Laser alignment of 2,2-dibromopropane at 3 GW/cm²

Treat 2,2-dibromopropane (SMILES CC(C)(Br)Br) as a rigid rotor with polarizabilities 14.38, 12.15 and 10.88 Å³ along its principal axes of inertia a, b and c (B3LYP/def2-SVPD), in a linearly polarized, nonresonant laser. With no angular momentum about the polarization, a state is a function of the polarization's direction n = (x, y, z) in that frame. In GHz, with L = −i n×∇ on the unit sphere, rounded rotational constants, a coupling of 0.3163 per Å³·GW/cm² and an isotropic shift dropped,

H = 2.96 L_x² + 1.08 L_y² + 0.956 L_z² − 3.32x² − 1.21y².

Ignoring nuclear spin, bound the ground level E, the distance δ to the lowest level that is odd under n → −n, and the alignment ⟨x²⟩. All claims are about this model, not about experiment.

Bounds, including derived ones, are rounded outwards (lower ones down, upper ones up). Percentages come from the printed numbers.

Write X = x², Y = y² and Z = z², so that X + Y + Z = 1. Since ‖(iL_x − w·yz)ψ‖² ≥ 0, L_x² ≥ w(Z − Y) − w²YZ for any real w, and cyclically for the other axes. The choices w = (−0.135, 0.956, −0.823) give

2.96 L_x² ≥ −0.3996(Z − Y) − 0.053946YZ,
1.08 L_y² ≥ 1.03248(X − Z) − 0.98705088ZX,
0.956 L_z² ≥ −0.786788(Y − X) − 0.647526524XY,

so H ≥ U ≈ −1.50073X − 1.59719Y − 1.43208Z − 0.05395YZ − 0.98705ZX − 0.64753XY. A quadratic on a triangle is lowest at a corner, or at a stationary point of an edge or of the inside. The corners give −1.50073, −1.59719 and −1.43208, and the stationary points −1.71436 at (0.535, 0, 0.465), −1.71443 at (0.426, 0.574, 0) and −1.71563 at (0.476, 0.293, 0.231). Hence E ≥ −1.7157, where the potential alone gives −3.32.

The table shows what each square is worth, with the other w's optimized again. If the w's add to zero, U is the local energy of the exponential of a quadratic form, as in Barta's method. Slack is the distance to the best upper bound below, −1.62969311, relative to the zero-point energy 1.69.

choice | bound | slack
all three free | −1.7157 | 5.1%
sum zero: (−0.135, 0.96, −0.825) | −1.7158 | 5.1%
without 2.96 L_x² | −1.758 | 7.6%
without 1.08 L_y² | −1.986 | 21%
without 0.956 L_z² | −1.948 | 19%

Here the third free parameter gains almost nothing over Barta's form.

From above, a constant has energy −4.53/3, so E ≤ −1.5100, too high by 7.1% of the zero-point energy. To converge, keep the spherical harmonics of one parity up to degree J (Ritz's upper bound), and among the rest replace the potential by −3.32. That lowers H and leaves only degree J + 2 coupled, while higher degrees lie above 0.956(J + 4)(J + 5) − 3.32.

J (even, odd) | E | odd level | δ | time
0, 1 | [−1.67, −1.51] | [−0.255, −0.197] | [1.25, 1.48] | 10 ms
2, 3 | [−1.62974, −1.62919] | [−0.247690, −0.247605] | [1.38150, 1.38214] | 10 ms
4, 5 | [−1.62969342, −1.62969311] | [−0.247685421, −0.247685394] | [1.38200, 1.38201] | 10 ms

This passes the three squares at J = 0. Without the laser δ would be 2.036, so it is now 0.68 of that. E is concave in the coefficient 3.32 of −x², with slope −⟨x²⟩. It is at least −1.617115 at 3.29 and −1.642304 at 3.35, and at most −1.629693 midway. So (−1.617115 + 1.629693)/0.03 ≤ ⟨x²⟩ ≤ (−1.629693 + 1.642304)/0.03, and the a axis of 2,2-dibromopropane has 0.4192 ≤ ⟨x²⟩ ≤ 0.4204. The last Ritz state has means (0.42, 0.298, 0.282) for (X, Y, Z), uncertified.

Gaps and ratios use the printed bounds unless stated. Intermediate decimals and uncertified values are each rounded from full precision.